Onsager's lower bound for Cr¹³⁺

Cr¹³⁺ (sodium-like chromium) has 11 electrons and a fixed nucleus, with H = Σᵢ(−½∇ᵢ² − 24/rᵢ) + W (continuum, nonrelativistic, atomic units), where W sums 1/rᵢⱼ over 55 pairs. Bound its lowest energy E by replacing W with a one-electron potential.

Bounds are rounded outwards (lower ones down, upper ones up). Gaps and percentages come from the printed numbers.

The Hartree–Fock determinant [Ne] 3s ²S gives E ≤ −971.2. Its repulsion, 193.9, is a spherical Hartree energy of 231.5 less X = 37.6 for exchange and self-interaction. Dropping W leaves hydrogenic shells with 2, 8 and 1 electrons, so E ≥ −24²(2/2 + 8/8 + 1/18) = −1184.0.

Smear each electron into a unit cloud ∝ exp(−|x − xᵢ|²/s²). By Newton's theorem two clouds repel by at most 1/rᵢⱼ, and the 11 clouds minus any screening charge σ have positive Coulomb energy, a square that we drop. If σ is a sum of Gaussians with charges q and radii a,

W ≥ Σᵢu(rᵢ) − D,  u(r) = Σq erf(r/√(a² + s²))/r − 1/(√(2π)s),  D = ΣΣqq′/√(π(a² + a′²)).

The electrons are now independent, so E is at least the sum of the 11 lowest levels of −½∇² − 24/r + u, less D. One Gaussian, with q = 10.2, a = 0.21 and s = 0.1, makes u = 10.2 erf(r/√0.0541)/r − 1/(0.1√(2π)) and D = 10.2²/(0.21√(2π)) ≤ 197.65. Sturm counts bound the levels from below, per electron: 1s² −244.01, 2s² −41.35, 2p⁶ −38.30, 3s −17.76, so E ≥ −818.28 − 197.65 ≥ −1016.0.

Mean radii run from 0.064 to 0.76, so let each electron take, at each r, the allowed s that makes u largest. Each row refits the parameters (the first four rows start from the later ones), and its gap is measured from −971.2.

Gaussians in σ | total charge | allowed widths | E ≥ | gap | gap/X | seconds
1 | 10.2 | 0.1 | −1016.0 | 44.8 | 1.19 | 0.5
3 | 11 | 0.096 | −1014.6 | 43.4 | 1.15 | 0.5
3 | 10.9 | 0.067, 0.14 | −1007.9 | 36.7 | 0.976 | 0.4
3 | 10.9 | 0.057, 0.1, 0.19 | −1005.7 | 34.5 | 0.918 | 0.5
1 | 9.9 | all | −1008.0 | 36.8 | 0.979 | 0.4
2 | 10.5 | all | −1003.5 | 32.3 | 0.859 | 0.5
3 | 10.9 | all | −1003.2 | 32.0 | 0.851 | 2

Of the first row's gap, more Gaussians alone remove 3.1%, free widths alone 18%, and both 29%.

With the single width 0.096, (q, a) = (1.9, 0.11), (7.3, 0.23), (1.8, 0.56) gives D ≤ 200.48 and, per electron, the lower bounds 1s² −242.78, 2s² −41.23, 2p⁶ −38.15, 3s −17.13, so E ≥ −814.05 − 200.48 ≥ −1014.6.

The last row's (q, a) = (1.8, 0.066), (5.9, 0.2), (3.2, 0.46) gives D ≤ 211.26 (the unrounded sum of self-energies near 19.6, 69.4, 8.88 and cross terms near 56.9, 14.0, 42.5). At a few radii, with one term for each Gaussian and the smeared electron's self-energy last, adding the terms as rounded:

r | best s | u(r) | screened charge 24 − ru
0.05 | 0.050 | 21.8 + 31.7 + 7.8 − 8.0 = 53.3 | 21.3
0.1 | 0.066 | 15.7 + 29.4 + 7.7 − 6.0 = 46.8 | 19.3
0.2 | 0.10 | 8.8 + 23.4 + 7.2 − 4.0 = 35.4 | 16.9
0.5 | 0.24 | 3.58 + 11.52 + 5.29 − 1.66 = 18.73 | 14.6
1 | 0.51 | 1.79 + 5.84 + 3.07 − 0.78 = 9.92 | 14.1
2 | 1.1 | 0.89 + 2.92 + 1.57 − 0.36 = 5.02 | 14.0

Its lowest levels, beside those of the bare nucleus:

subshell | electrons | −24²/2n² | level ≥ | running sum
1s | 2 | −288 | −236.60 | −473.20
2s | 2 | −72.0 | −40.38 | −553.96
2p | 6 | −72.0 | −37.22 | −777.28
3s | 1 | −32.0 | −14.62 | −791.90

So E ≥ −791.90 − 211.26 ≥ −1003.2, and the gap of 32.0 is 3.3% of the upper bound's size and 17% of the repulsion. Deleting each Gaussian in turn, without refitting, costs 18, 73 and 9.2.

Evaluating each step in the determinant splits the gap (uncertified):

source | first row | last row
smearing | 23.1 | 14.9
square: clouds about their mean | 19.5 | 16.6
square: that mean minus σ | 1.4 | 0.1
the rest: orbital relaxation, mesh and rounding | 0.8 | 0.4

The hole energy, u minus the potential of σ, stands in for exchange. Per electron:

orbital | ⟨r⟩ | s there | exchange | hole energy | ratio
1s | 0.064 | 0.054 | −7.95 | −11.9 | 1.5
2s | 0.29 | 0.14 | −2.74 | −4.76 | 1.7
2p | 0.26 | 0.13 | −2.58 | −5.31 | 2.1
3s | 0.76 | 0.37 | −0.760 | −1.81 | 2.4

Summed over the determinant's electrons, hole energies overshoot exchange by 7.9, 20 and 1.1 in shells n = 1, 2 and 3. The gap is 2.3 times the 3s orbital's binding energy, 14.0.